# Turning a rounded numerical certificate into a proof: 6 electrons in 4 orbitals of thymine with its C5–O6 bond stretched to 1.45 Å

Thymine (C₅H₆N₂O₂, SMILES Cc1c[nH]c(=O)[nH]c1=O, with its heavy atoms numbered from the left), with its C5–O6 bond stretched from 1.21 to 1.45 Å. Its heavy atoms lie in the xy plane. We keep 6 electrons in 4 localized RHF/6-31G orbitals, and freeze the other 60. Filled in the mean field: 1 = σ(C5–O6), 2 = p(O6), 3 = πz(C5–O6). Empty: 4 = σ*(C5–O6). Only the repulsion integrals that round to at least 20 millihartree in size are kept, and the mean field of the others is included in h.

H = Σ h_pq E_pq + ½ Σ (pq|rs) (E_pq E_rs − δ_qr E_ps), where E_pq = a†_p↑ a_q↑ + a†_p↓ a_q↓. It is defined by these rounded integrals, in millihartree, with h_pq = h_qp and (pq|rs) = (qp|rs) = (rs|pq). Any others are zero.
h11 = −3792, h22 = −3476, h33 = −3363, h44 = −2961, h14 = 583
(11|11) = 738, (11|22) = 567, (11|33) = 559, (11|44) = 686, (22|22) = 730, (22|33) = 619, (22|44) = 592, (33|33) = 644, (33|44) = 576, (44|44) = 691
(12|12) = 39, (13|13) = 45, (14|14) = 190, (23|23) = 32, (24|24) = 29, (34|34) = 28
(11|14) = −25, (22|14) = −162, (33|14) = −129, (44|14) = −66
(12|24) = −25

Proved bounds are rounded outwards, and the gaps between them come from the printed numbers. Means, estimates and other approximate numbers below are rounded one at a time, so a list of them can miss its exact total in the last digit, and one that shows as zero may just be small.

Let E be the lowest energy of 6 electrons with total spin 0. A numerical solver can find a sum of squares that nearly equals H − L, but its output is inexact, so it proves nothing as it stands. The aim is to repair it while giving up as little of L as possible. We keep very few digits here, so that the cost of each step shows.

## A trial state

H is small enough to diagonalize numerically, so we use the ground state and its energy to choose a short trial state, allowing up to nine configurations and 30 determinants in all. For an upper bound, mix these configurations, where |2220⟩ means a†_1↑ a†_1↓ a†_2↑ a†_2↓ a†_3↑ a†_3↓ acting on the vacuum, and so on:
φ1 = |2220⟩
φ2 = |0222⟩
φ3 = |2022⟩
φ4 = |2202⟩
The determinant |2220⟩ has the energy −2·3792 − 2·3476 − 2·3363 + 738 + 730 + 644 + 4·567 + 4·559 + 4·619 − 2·39 − 2·45 − 2·32 = −12402. By the Slater–Condon rules, the lower triangle of ⟨φi|H + 12402|φj⟩ is
φ1: 0
φ2: 190, 1837
φ3: 29, 39, 1001
φ4: 28, 45, 32, 967
Take ψ = 50 φ1 − 5 φ2 − φ3 − φ4. Then ⟨ψ|H + 12402|ψ⟩ = −51903 and ⟨ψ|ψ⟩ = 2527, so E ≤ −12402 − 51903/2527 ≤ −12422.5.

## The solver's answer

Let e_pqrs = E_pq E_rs − δ_qr E_ps, n_p = E_pp and T_pq = E_pq + E_qp, with numbers in place of subscripts, as in e1123, let N count the electrons, and let S² be the square of their total spin. P_pp = a_p↓ a_p↑ and P_pq = a_q↓ a_p↑ + a_p↓ a_q↑ remove singlet pairs. R_pq = (√2 a_q↑ a_p↑, a_q↓ a_p↑ + a_q↑ a_p↓, √2 a_q↓ a_p↓) removes a triplet pair. S_pq = ½ a_p† σ a_q, with σ the Pauli matrices, is a spin vector. Products of vectors are summed over their components. We give the solver a small penalty, refined over three runs, that favours using fewer operators. Here we let the solver use only one-electron operators and the adjoints of the P and R. The solver says that H − L ≈ Σ G_XY X†Y + Z, with L = −12422.6, where
Z = (N − 6)(−1776 + 288 n1 + 329 n2 + 316 n3 + 383 n4 − 102 T14) + 52 S²
vanishes on the states in question. G should be positive semidefinite, which would make the first part a sum of squares. It has these blocks, shown by their lower triangles.

Block 1:
P11†: 241
P22†: 98, 152
P33†: 101, 114, 90
P44†: 29, 16, 15, 4
P14†: 32, −6, 1, 3, 7

Block 2:
R14†: 211

Block 3:
n1: 1
E14: 23, 531
n2: 0, −8, 0
n3: −1, −12, 0, 0
E41: 2, 54, −1, −1, 5
n4: 1, 16, 0, 0, 2, 1

Block 4:
E12: 5
E21: −21, 96
E24: −4, 8, 126
E42: 0, 0, 3, 0

Block 5:
E13: 5
E31: −23, 101
E34: 1, 5, 128
E43: 0, 0, 3, 0

Block 6:
E23: 35
E32: −41, 48

Block 7:
S11: 3
S14: −30, 352
S22: −2, 22, 1
S33: 1, −7, 0, 0
S41: 3, −36, −2, 1, 4
S44: 2, −22, −1, 0, 2, 1

Block 8:
S12: 3
S21: 11, 45
S24: 23, 92, 188
S42: −1, −2, −5, 0

Block 9:
S13: 1
S31: 7, 33
S34: 4, 31, 191
S43: 0, −1, −5, 0

## What is wrong with it

First, the identity isn't exact. To find the error ε = H − L − Z − Σ G X†Y, put everything in normal order, using
P_pr†P_qs = e_pqrs + e_psrq, halved for each P with two equal indices
R_pr†R_qs = e_pqrs − e_psrq
E_qp†E_rs = e_pqrs + δ_qr E_ps
S_qp†S_rs = ¾ δ_qr E_ps − ¼ e_pqrs − ½ e_psrq
The adjoints of P and R give the same two-electron terms, along with one-electron terms and constants from their commutators. An operator and its adjoint have the same mean in a real state, so we count them together. For example, here are a few coefficients in H, less those in Z and in each block that has them:
e1111: 369 − 249 − 120.5 − 1 + 2.25 = 0.75
e1331: 45 + 52 − 106 + 1 + 8.5 = 0.5
e1422: −324 + 204 + 18 + 10 + 91 = −1
e1441: 190 + 52 − 7 + 211 − 536 + 91 = 1
e2442: 29 + 52 − 126 − 1 + 47 = 1
Altogether,
ε = −0.4 − 0.75 E11 − 2.5 E14 + 2 E22 + 3.25 E33 + 0.75 e1111 − 0.5 e1114 − e1122 + 0.5 e1133 − 0.5 e1212 − 0.5 e1224 + 1.5 e1242 + 0.5 e1313 + 0.5 e1331 − 0.5 e1334 + 0.5 e1343 − e1414 − e1422 + e1441 − 0.25 e2222 − 0.5 e2244 + e2332 − 0.5 e2424 + e2442 − 1.5 e3344 − 0.5 e3434 − 0.25 e3443 − 0.75 e4444

Second, an optimal G has eigenvalues at zero, and rounding pushes some of them below it. The blocks' lowest eigenvalues, rounded down and checked exactly, are −0.47, 211, −0.93, −0.08, −0.28, −0.02, −1.22, −0.53 and −0.55.

## The crudest repair

The mean of each E is at most 2 in size, and that of each e at most 4. Adding up the sizes of the coefficients gives ε ≥ −0.4 − 2·8.5 − 4·16.5 = −83.4. A block whose lowest eigenvalue is −η is at least −η Σ X†X, and each X†X is at most its largest eigenvalue:
block 1: Σ X†X ≤ 1 + 1 + 1 + 1 + 2 = 6
block 3: Σ X†X ≤ 4 + 2 + 4 + 4 + 2 + 4 = 20
block 4: Σ X†X ≤ 2 + 2 + 2 + 2 = 8
block 5: Σ X†X ≤ 2 + 2 + 2 + 2 = 8
block 6: Σ X†X ≤ 2 + 2 = 4
block 7: Σ X†X ≤ 0.75 + 1.5 + 0.75 + 0.75 + 1.5 + 0.75 = 6
block 8: Σ X†X ≤ 1.5 + 1.5 + 1.5 + 1.5 = 6
block 9: Σ X†X ≤ 1.5 + 1.5 + 1.5 + 1.5 = 6
So E ≥ −12422.6 − 83.4 − 6·0.47 − 20·0.93 − 8·0.08 − 8·0.28 − 4·0.02 − 6·1.22 − 6·0.53 − 6·0.55 = −12544.18.

## Using the number of pairs

That allows every term of ε to be as bad as the limits of 2 and 4 permit, all at once, although its mean in ψ is only about 4.8. A better way is to treat ε like a Hamiltonian. For a fixed number of particles it is a constant plus a sum over pairs, with its one-particle part shared among each particle's partners. So it is at least that constant, plus the number of singlet pairs times the lowest singlet eigenvalue of that two-particle matrix, and the same for triplets. Here the electrons form 6 singlet and 9 triplet pairs, and the 2 holes 1 and 0. With the eigenvalues rounded down,
by electrons, ε ≥ −0.4 − 6·2.06 − 9·1.46 = −25.9
by holes, ε ≥ −8.4 − 0.07 = −8.47

The same method applies to the sum of the terms −η Σ X†X, whose mean in ψ is about −17.7. By electrons, it is at least −2.82 − 6·2.54 − 9·0.99 = −26.97. By holes, it is at least −14.88 − 3.25 = −18.13. So E ≥ −12422.6 − 8.47 − 18.13 = −12449.2.

## Letting the pair blocks absorb the errors

An error only matters in the directions where G is nearly zero. Elsewhere G can absorb it for nothing. The blocks of P and R are themselves a two-particle matrix for electrons, and those of their adjoints are one for holes. So add ε, and the terms −η Σ X†X of all the other blocks, to one of these before taking its lowest eigenvalues.
With blocks 1 and 2, by holes, the sum is at least −23.28 + 1.49 = −21.79.
So E ≥ −12422.6 − 21.79 = −12444.39.

## Raising only the cheap diagonal entries

Adding η to every diagonal entry of a block costs η times the mean of Σ X†X. It may be cheaper to raise only the entries that its negative directions need, and among those to prefer an X†X with a small mean in ψ.
In block 3 the means are about 3.96, 0.02, 4.00, 4.00, 1.98 and 0.04. Adding 0.8 for n1, 0.1 for E14, 0.3 for n2, 0.7 for n3, 0.9 for E41 and 3.9 for n4 makes it positive.
In block 4 the means are about 0.02, 0.00, 0.00 and 1.98. Adding 0.1 for E42 makes it positive.
In block 5 the means are about 0.02, 0.00, 0.00 and 1.98. Adding 0.5 for E13 and 0.1 for E43 makes it positive.
In block 6 the means are about 0.00 and 0.00. Adding 0.1 for E23 makes it positive.
In block 7 the means are about 0.00, 0.01, 0.00, 0.00, 1.48 and 0.00. Adding 0.2 for S11, 1.5 for S22, 1.3 for S33 and 1.5 for S44 makes it positive.
In block 8 the means are about 0.01, 0.00, 0.00 and 1.48. Adding 0.8 for S12, 1.3 for S21 and 0.4 for S42 makes it positive.
In block 9 the means are about 0.01, 0.00, 0.00 and 1.48. Adding 1 for S13 and 0.2 for S43 makes it positive.
With these in place of the terms in η, the sum by holes is at least −31.2 + 3.51 = −27.69. So E ≥ −12422.6 − 27.69 = −12450.29.

## Writing out the squares instead

Another way to make a block positive is to write it as explicit squares. Complete the square on its largest diagonal entry, round the coefficients, and repeat until only rounding errors are left. Squares are positive however they are rounded, and what is left of the block joins ε.
block 3: 531|E14 + 0.04 n1 − 0.02 n2 − 0.02 n3 + 0.1 E41 + 0.03 n4|²
block 4: 126|E24 − 0.03 E12 + 0.06 E21 + 0.02 E42|² + 95.5|E21 − 0.22 E12|²
block 5: 128|E34 + 0.01 E13 + 0.04 E31 + 0.02 E43|² + 101|E31 − 0.23 E13|²
block 6: 48|E32 − 0.85 E23|²
block 7: 352|S14 − 0.09 S11 + 0.06 S22 − 0.02 S33 − 0.1 S41 − 0.06 S44|²
block 8: 188|S24 + 0.12 S12 + 0.49 S21 − 0.03 S42|²
block 9: 191|S34 + 0.02 S13 + 0.16 S31 − 0.03 S43|² + 28.1|S31 + 0.23 S13|²
With no terms in η, the sum by holes is then at least −2.3116 − 6.01 = −8.3216. So E ≥ −12422.6 − 8.3216 = −12430.9216.

## What each repair costs

| repair | loss from L, in millihartree |
| --- | --- |
| adding up the sizes | 122 |
| counting pairs | 26.6 |
| absorbing the errors | 21.8 |
| raising only the cheap entries | 27.7 |
| writing out the squares | 8.32 |

## Result

So, rounding outwards, −12431.0 ≤ E ≤ −12422.5 is proved for this Hamiltonian. The window is 8.5 millihartree wide. Diagonalizing in floating point gives E ≈ −12422.6, which isn't part of the proof.

# The same method for one C–O σ bond and two lone pairs of thymine with its C5–O6 bond stretched to 2.10 Å

Thymine (C₅H₆N₂O₂, SMILES Cc1c[nH]c(=O)[nH]c1=O, with its heavy atoms numbered from the left), with its C5–O6 bond stretched from 1.21 to 2.10 Å. Its heavy atoms lie in the xy plane. We keep 6 electrons in 4 localized RHF/6-31G orbitals, and freeze the other 60. Filled in the mean field: 1 = σ(C5–O6), 2 = p(O6), 3 = pz(O6). Empty: 4 = σ*(C5–O6). Only the repulsion integrals that round to at least 20 millihartree in size are kept, and the mean field of the others is included in h.

H = Σ h_pq E_pq + ½ Σ (pq|rs) (E_pq E_rs − δ_qr E_ps), where E_pq = a†_p↑ a_q↑ + a†_p↓ a_q↓. It is defined by these rounded integrals, in millihartree, with h_pq = h_qp and (pq|rs) = (qp|rs) = (rs|pq). Any others are zero.
h11 = −2552, h22 = −3298, h33 = −3298, h44 = −3150, h14 = 468
(11|11) = 608, (11|22) = 355, (11|33) = 355, (11|44) = 434, (22|22) = 775, (22|33) = 698, (22|44) = 659, (33|33) = 775, (33|44) = 660, (44|44) = 706
(14|14) = 109, (23|23) = 38, (24|24) = 35, (34|34) = 35
(11|14) = 92, (22|14) = −140, (33|14) = −140, (44|14) = −117

Let E be the lowest energy of 6 electrons with total spin 1.

## A trial state

H is small enough to diagonalize numerically, so we use the ground state and its energy to choose a short trial state, allowing up to nine configurations and 30 determinants in all. For an upper bound, mix these configurations, where |22↑↑⟩ means a†_1↑ a†_1↓ a†_2↑ a†_2↓ a†_3↑ a†_4↑ acting on the vacuum, and so on:
φ1 = |22↑↑⟩
φ2 = |↑2↑2⟩
The determinant |22↑↑⟩ has the energy −2·2552 − 2·3298 − 3298 − 3150 + 608 + 775 + 4·355 + 2·355 + 2·434 + 2·698 + 2·659 + 660 − 109 − 38 − 35 − 35 = −10610. By the Slater–Condon rules, the lower triangle of ⟨φi|H + 10610|φj⟩ is
φ1: 0
φ2: 23, 378
Take ψ = 20 φ1 − φ2. Then ⟨ψ|H + 10610|ψ⟩ = −542 and ⟨ψ|ψ⟩ = 401, so E ≤ −10610 − 542/401 ≤ −10611.3.

## The solver's answer

Here we let the solver use only one-electron operators and the adjoints of the P and R. The solver says that H − L ≈ Σ G_XY X†Y + Z, with L = −10611.4, where
Z = (N − 6)(−1545 + 96 n1 + 311 n2 + 320 n3 + 313 n4 − 97 T14) + 18(S² − 2)
vanishes on the states in question. G should be positive semidefinite, which would make the first part a sum of squares. It has these blocks, shown by their lower triangles.

Block 1:
P11†: 328
P22†: 6, 162
P33†: 1, 38, 139
P44†: 127, 33, 26, 58
P14†: 94, 16, 11, 40, 29

Block 2:
P12†: 2
P24†: −6, 14

Block 3:
P13†: 0
P34†: −1, 3

Block 4:
P23†: 56

Block 5:
R14†: 80

Block 6:
n1: 57
E14: 100, 178
n2: −23, −40, 9
n3: −26, −45, 10, 12
E41: −5, −9, 2, 2, 0
n4: −37, −64, 15, 17, 3, 25

Block 7:
E12: 14
E21: −3, 1
E24: −16, 7, 38
E42: −1, 0, 1, 0

Block 8:
E13: 17
E31: −1, 0
E34: −12, 3, 50
E43: −2, 0, 4, 0

## What is wrong with it

First, the identity isn't exact.
For example, here are a few coefficients in H, less those in Z and in each block that has them:
e1111: 304 − 82.5 − 164 − 57 = 0.5
e1144: 434 − 400 − 29 − 80 + 74 = −1
e2442: 35 + 18 − 14 − 38 = 1
e3333: 387.5 − 306.5 − 69.5 − 12 = −0.5
e4444: 353 − 299.5 − 29 − 25 = −0.5
Altogether,
ε = 2.4 + 0.5 E11 − 6 E14 − 0.5 E22 + 2.5 E33 − 0.5 E44 + 0.5 e1111 + e1122 − e1144 + e1221 + e1313 + e1331 + 2 e1343 + 2 e1422 + 2 e1433 + 2 e1444 + e2442 − 0.5 e3333 − e3344 + e3434 − 0.5 e4444

Second, an optimal G has eigenvalues at zero, and rounding pushes some of them below it. The blocks' lowest eigenvalues, rounded down and checked exactly, are 0.19, −0.49, −0.31, 56, 80, −0.59, −0.39 and −0.57.

## The crudest repair

Adding up the sizes of the coefficients gives ε ≥ 2.4 − 2·10 − 4·17.5 = −87.6. A block whose lowest eigenvalue is −η is at least −η Σ X†X, and each X†X is at most its largest eigenvalue:
block 2: Σ X†X ≤ 2 + 2 = 4
block 3: Σ X†X ≤ 2 + 2 = 4
block 6: Σ X†X ≤ 4 + 2 + 4 + 4 + 2 + 4 = 20
block 7: Σ X†X ≤ 2 + 2 + 2 + 2 = 8
block 8: Σ X†X ≤ 2 + 2 + 2 + 2 = 8
So E ≥ −10611.4 − 87.6 − 4·0.49 − 4·0.31 − 20·0.59 − 8·0.39 − 8·0.57 = −10721.68.

## Using the number of pairs

That allows every term of ε to be as bad as the limits of 2 and 4 permit, all at once, although its mean in ψ is only about 2.3. A better way is to treat ε like a Hamiltonian. Here the electrons form 5 singlet and 10 triplet pairs, and the 2 holes 0 and 1. With the eigenvalues rounded down,
by electrons, ε ≥ 2.4 − 5·2.47 − 10·1.33 = −23.25
by holes, ε ≥ −4.6 + 0.8 = −3.8

The same method applies to the sum of the terms −η Σ X†X, whose mean in ψ is about −7.5. By electrons, it is at least −3.2 − 5·2.25 − 10·0.3 = −17.45. By holes, it is at least −9.44 + 1.62 = −7.82. So E ≥ −10611.4 − 3.8 − 7.82 = −10623.02.

## Letting the pair blocks absorb the errors

The blocks of P and R are themselves a two-particle matrix for electrons, and those of their adjoints are one for holes. So add ε, and the terms −η Σ X†X of all the other blocks, to one of these before taking its lowest eigenvalues.
With blocks 1, 2, 3, 4 and 5, by holes, the sum is at least −14.04 + 2.79 = −11.25.
So E ≥ −10611.4 − 11.25 = −10622.65.

## Raising only the cheap diagonal entries

In block 6 the means are about 3.99, 0.00, 4.00, 1.00, 1.00 and 1.01. Adding 0.2 for n1, 0.6 for n2, 1.2 for n3 and 0.7 for E41 makes it positive.
In block 7 the means are about 0.00, 0.00, 0.00 and 1.00. Adding 0.9 for E21 and 0.2 for E42 makes it positive.
In block 8 the means are about 0.00, 1.00, 0.00 and 0.00. Adding 0.3 for E31 and 1.2 for E43 makes it positive.
With these in place of the terms in η, the sum by holes is at least −12.6 + 2.91 = −9.69. So E ≥ −10611.4 − 9.69 = −10621.09.

## Writing out the squares instead

block 6: 178|E14 + 0.56 n1 − 0.22 n2 − 0.25 n3 − 0.05 E41 − 0.36 n4|² + 1.93|n4 − 0.58 n1 + 0.47 n2 + 0.51 n3 − 0.11 E41|²
block 7: 38|E24 − 0.42 E12 + 0.18 E21 + 0.03 E42|² + 7.3|E12 − 0.02 E21 − 0.07 E42|²
block 8: 50|E34 − 0.24 E13 + 0.06 E31 + 0.08 E43|² + 14.1|E13 − 0.02 E31 − 0.07 E43|²
With no terms in η, the sum by holes is then at least −11.636 + 4.48 = −7.156. So E ≥ −10611.4 − 7.156 = −10618.556.

## What each repair costs

| repair | loss from L, in millihartree |
| --- | --- |
| adding up the sizes | 110 |
| counting pairs | 11.6 |
| absorbing the errors | 11.3 |
| raising only the cheap entries | 9.69 |
| writing out the squares | 7.16 |

## Result

So, rounding outwards, −10618.6 ≤ E ≤ −10611.3 is proved for this Hamiltonian. The window is 7.3 millihartree wide. Diagonalizing in floating point gives E ≈ −10611.4, which isn't part of the proof.

# The same method for one empty orbital and three lone pairs of thymine with its C5–O6 bond stretched to 3.15 Å

Thymine (C₅H₆N₂O₂, SMILES Cc1c[nH]c(=O)[nH]c1=O, with its heavy atoms numbered from the left), with its C5–O6 bond stretched from 1.21 to 3.15 Å. Its heavy atoms lie in the xy plane. We keep 6 electrons in 4 localized RHF/6-31G orbitals, and freeze the other 60. Filled in the mean field: 1 = sp(C5), 2 = p(O6), 3 = pz(O6). Empty: 4 = p′(O6). Only the repulsion integrals that round to at least 20 millihartree in size are kept, and the mean field of the others is included in h.

H = Σ h_pq E_pq + ½ Σ (pq|rs) (E_pq E_rs − δ_qr E_ps), where E_pq = a†_p↑ a_q↑ + a†_p↓ a_q↓. It is defined by these rounded integrals, in millihartree, with h_pq = h_qp and (pq|rs) = (qp|rs) = (rs|pq). Any others are zero.
h11 = −1892, h22 = −3147, h33 = −3147, h44 = −3160, h14 = 132
(11|11) = 650, (11|22) = 199, (11|33) = 199, (11|44) = 215, (22|22) = 801, (22|33) = 721, (22|44) = 717, (33|33) = 801, (33|44) = 717, (44|44) = 791
(23|23) = 40, (24|24) = 40, (34|34) = 40
(11|14) = 50, (22|14) = −46, (33|14) = −46, (44|14) = −51

Let E be the lowest energy of 6 electrons with total spin 1.

## A trial state

H is small enough to diagonalize numerically, so we use the ground state and its energy to choose a short trial state, allowing up to nine configurations and 30 determinants in all. For an upper bound, mix these configurations, where |22↑↑⟩ means a†_1↑ a†_1↓ a†_2↑ a†_2↓ a†_3↑ a†_4↑ acting on the vacuum, and so on:
φ1 = |22↑↑⟩
φ2 = |↑2↑2⟩
The determinant |22↑↑⟩ has the energy −2·1892 − 2·3147 − 3147 − 3160 + 650 + 801 + 4·199 + 2·199 + 2·215 + 2·721 + 2·717 + 717 − 40 − 40 − 40 = −9837. By the Slater–Condon rules, the lower triangle of ⟨φi|H + 9837|φj⟩ is
φ1: 0
φ2: −7, 387
Take ψ = 50 φ1 + φ2. Then ⟨ψ|H + 9837|ψ⟩ = −313 and ⟨ψ|ψ⟩ = 2501, so E ≤ −9837 − 313/2501 ≤ −9837.1.

## The solver's answer

Here we let the solver use only one-electron operators and the adjoints of the P and R. The solver says that H − L ≈ Σ G_XY X†Y + Z, with L = −9837.1, where
Z = (N − 6)(−1405 − 42 n1 + 317 n2 + 317 n3 + 314 n4 − 33 T14) − 37(S² − 2)
vanishes on the states in question. G should be positive semidefinite, which would make the first part a sum of squares. It has these blocks, shown by their lower triangles.

Block 1:
P11†: 415
P22†: 0, 46
P33†: 0, 40, 46
P44†: −1, 40, 40, 37
P14†: 54, 0, 0, −1, 7

Block 2:
P12†: 0
P24†: 1, 2

Block 3:
P13†: 0
P34†: 1, 2

Block 4:
P23†: 3

Block 5:
R12†: 37
R24†: −1, 0

Block 6:
R13†: 37
R34†: −1, 0

Block 7:
R14†: 52

Block 8:
n1: 132
E14: 26, 8
n2: −66, −12, 33
n3: −66, −12, 33, 33
E41: 4, 1, −2, −2, 0
n4: −67, −15, 33, 33, −2, 36

Block 9:
E24: 1

Block 10:
E34: 1

## What is wrong with it

First, the identity isn't exact.
For example, here are a few coefficients in H, less those in Z and in each block that has them:
e1422: −92 + 66 − 2 − 2 + 28 = −2
e1433: −92 + 66 − 2 − 2 + 28 = −2
e2222: 400.5 − 344.75 − 23 − 33 = −0.25
e3333: 400.5 − 344.75 − 23 − 33 = −0.25
e3344: 717 − 649.5 − 2 − 66 = −0.5
Altogether,
ε = 5.1 − 1.25 E11 + 8 E14 − 0.25 E22 − 0.25 E33 + 0.75 E44 − 0.25 e1111 − 2 e1114 + 0.5 e1122 + 0.5 e1133 − 0.5 e1144 − e1414 − 2 e1422 − 2 e1433 − 0.25 e2222 − 0.5 e2233 − 0.5 e2244 − 0.25 e3333 − 0.5 e3344 − 0.75 e4444

Second, an optimal G has eigenvalues at zero, and rounding pushes some of them below it. The blocks' lowest eigenvalues, rounded down and checked exactly, are −0.82, −0.42, −0.42, 3, −0.03, −0.03, 52, −0.43, 1 and 1.

## The crudest repair

Adding up the sizes of the coefficients gives ε ≥ 5.1 − 2·10.5 − 4·11.5 = −61.9. A block whose lowest eigenvalue is −η is at least −η Σ X†X, and each X†X is at most its largest eigenvalue:
block 1: Σ X†X ≤ 1 + 1 + 1 + 1 + 2 = 6
block 2: Σ X†X ≤ 2 + 2 = 4
block 3: Σ X†X ≤ 2 + 2 = 4
block 5: Σ X†X ≤ 6 + 6 = 12
block 6: Σ X†X ≤ 6 + 6 = 12
block 8: Σ X†X ≤ 4 + 2 + 4 + 4 + 2 + 4 = 20
So E ≥ −9837.1 − 61.9 − 6·0.82 − 4·0.42 − 4·0.42 − 12·0.03 − 12·0.03 − 20·0.43 = −9916.6.

## Using the number of pairs

That allows every term of ε to be as bad as the limits of 2 and 4 permit, all at once, although its mean in ψ is only about 1.1. A better way is to treat ε like a Hamiltonian. Here the electrons form 5 singlet and 10 triplet pairs, and the 2 holes 0 and 1. With the eigenvalues rounded down,
by electrons, ε ≥ 5.1 − 5·2.41 − 10·0.6 = −12.95
by holes, ε ≥ −3.9 + 3 = −0.9

The same method applies to the sum of the terms −η Σ X†X, whose mean in ψ is about −4.8. By electrons, it is at least −9 − 5·1.78 + 10·0.56 = −12.3. By holes, it is at least −6.88 + 2.09 = −4.79. So E ≥ −9837.1 − 0.9 − 4.79 = −9842.79.

## Letting the pair blocks absorb the errors

The blocks of P and R are themselves a two-particle matrix for electrons, and those of their adjoints are one for holes. So add ε, and the terms −η Σ X†X of all the other blocks, to one of these before taking its lowest eigenvalues.
With blocks 1, 2, 3, 4, 5, 6 and 7, by holes, the sum is at least −10.78 + 5.58 = −5.2.
So E ≥ −9837.1 − 5.2 = −9842.3.

## Raising only the cheap diagonal entries

In block 8 the means are about 4.00, 0.00, 4.00, 1.00, 1.00 and 1.00. Adding 3.9 for E14, 0.3 for n2, 0.6 for n3 and 0.2 for E41 makes it positive.
With these in place of the terms in η, the sum by holes is at least −7.5 + 5.64 = −1.86. So E ≥ −9837.1 − 1.86 = −9838.96.

## Writing out the squares instead

block 8: 132|n1 + 0.2 E14 − 0.5 n2 − 0.5 n3 + 0.03 E41 − 0.51 n4|² + 2.72|E14 + 0.44 n2 + 0.44 n3 + 0.08 E41 − 0.56 n4|²
With no terms in η, the sum by holes is then at least −6.346912 + 4.61 = −1.736912. So E ≥ −9837.1 − 1.736912 = −9838.836912.

## What each repair costs

| repair | loss from L, in millihartree |
| --- | --- |
| adding up the sizes | 79.5 |
| counting pairs | 5.69 |
| absorbing the errors | 5.20 |
| raising only the cheap entries | 1.86 |
| writing out the squares | 1.74 |

## Result

So, rounding outwards, −9838.9 ≤ E ≤ −9837.1 is proved for this Hamiltonian. The window is 1.8 millihartree wide. Diagonalizing in floating point gives E ≈ −9837.1, which isn't part of the proof.